Is there a bond in the 14qδ state of CH⁶⁺?

An electron in ℝ³ has H = −½Δ − 6/r_A − 1/r_B in atomic units, with A and B fixed R apart. In ξ = (r_A+r_B)/R and η = (r_B−r_A)/R, the level that becomes 14q in the united atom, 14qδ, has axial angular momentum m = 2, one node in ξ and 10 nodes in η. With its energy E(R), does W = E + 6/R have a well, or dip under its limit at infinite R?

Bounds are rounded outwards (lower ones down, upper ones up), with distances after "good to" rounded up. The percentage and the limit on t come from the printed numbers, and are rounded down.

The levels 4dδ, 5fδ, … differ only in η nodes and never cross. At large R the first 10 go to A's n = 4 to 13, so 14qδ ends at −9/98 on A, with n = 14 and parabolic numbers n₁ = 1, n₂ = 10. There W ≈ −9/98 + 5/R − 63/(2R²) − 4753/(6R³) (uncertified), which repels at long range through the charges 1 and 5 of the fragments.

With E = −2p²/R², 2r_Ar_B(H−E) is the sum of X = −∂(ξ²−1)∂ + 4/(ξ²−1) + p²(ξ²−1) − 7Rξ on ξ > 1 and Y = −∂(1−η²)∂ + 4/(1−η²) + p²(1−η²) − 5Rη on |η| < 1. X's second eigenvalue α and Y's eleventh β grow with p and cancel at the level, so 14qδ lies above a trial energy exactly when α + β > 0 there. On Laguerre and Legendre series, X and Y are diagonal plus a sum of squares. Dropping the squares beyond a cut gives exact floors under α and β, and zeroing the coefficients beyond it gives ceilings. At R = 49, cuts at N Laguerre and L Legendre terms give:
N | L | W ≥ | W ≤ | above −9/98?
3 | 14 | −0.1251 | 0.0199 | undecided
4 | 16 | −0.0764 | 0.0023 | yes
4 | 18 | −0.0436 | −0.0054 | yes
5 | 20 | −0.0255 | −0.0107 | yes
5 | 23 | −0.0144 | −0.0129 | yes
6 | 26 | −0.0133 | −0.0131 | yes

By the virial theorem the product RE falls as R grows, with slope −⟨−½Δ⟩. So a floor under E at R keeps W ≥ −9/98 inwards as far as (RE + 6)/(−9/98). From R = 200:
E(200) ≥ −0.0978, so RW ≥ 200×(−0.0978) + 6 = −13.56, good to 148.
E(148) ≥ −0.101, so RW ≥ 148×(−0.101) + 6 = −8.948, good to 98.
E(98) ≥ −0.107, so RW ≥ 98×(−0.107) + 6 = −4.486, good to 49.
E(49) ≥ −0.136, so RW ≥ 49×(−0.136) + 6 = −0.664, good to 8.
E(8) ≥ −0.126, so RW ≥ 8×(−0.126) + 6 = 4.992, which isn't negative.
These 5 steps (0.1 s) prove W ≥ −9/98 for all R ≤ 200. They exclude neither a well above −9/98 nor one beyond 200. The 5/R alone would allow steps of 5/(9/98) ≈ 54.4; the first is 52, and the shortest but the last 41.

At R = 49, E ≤ −0.13563 lies at least 0.0437 under −9/98, which is at least 35.6% of the repulsion 6/49. Multiplying both charges by t and dividing R by t multiplies E by t² and the repulsion by t³, so 14qδ would dip under its limit for t < 0.356.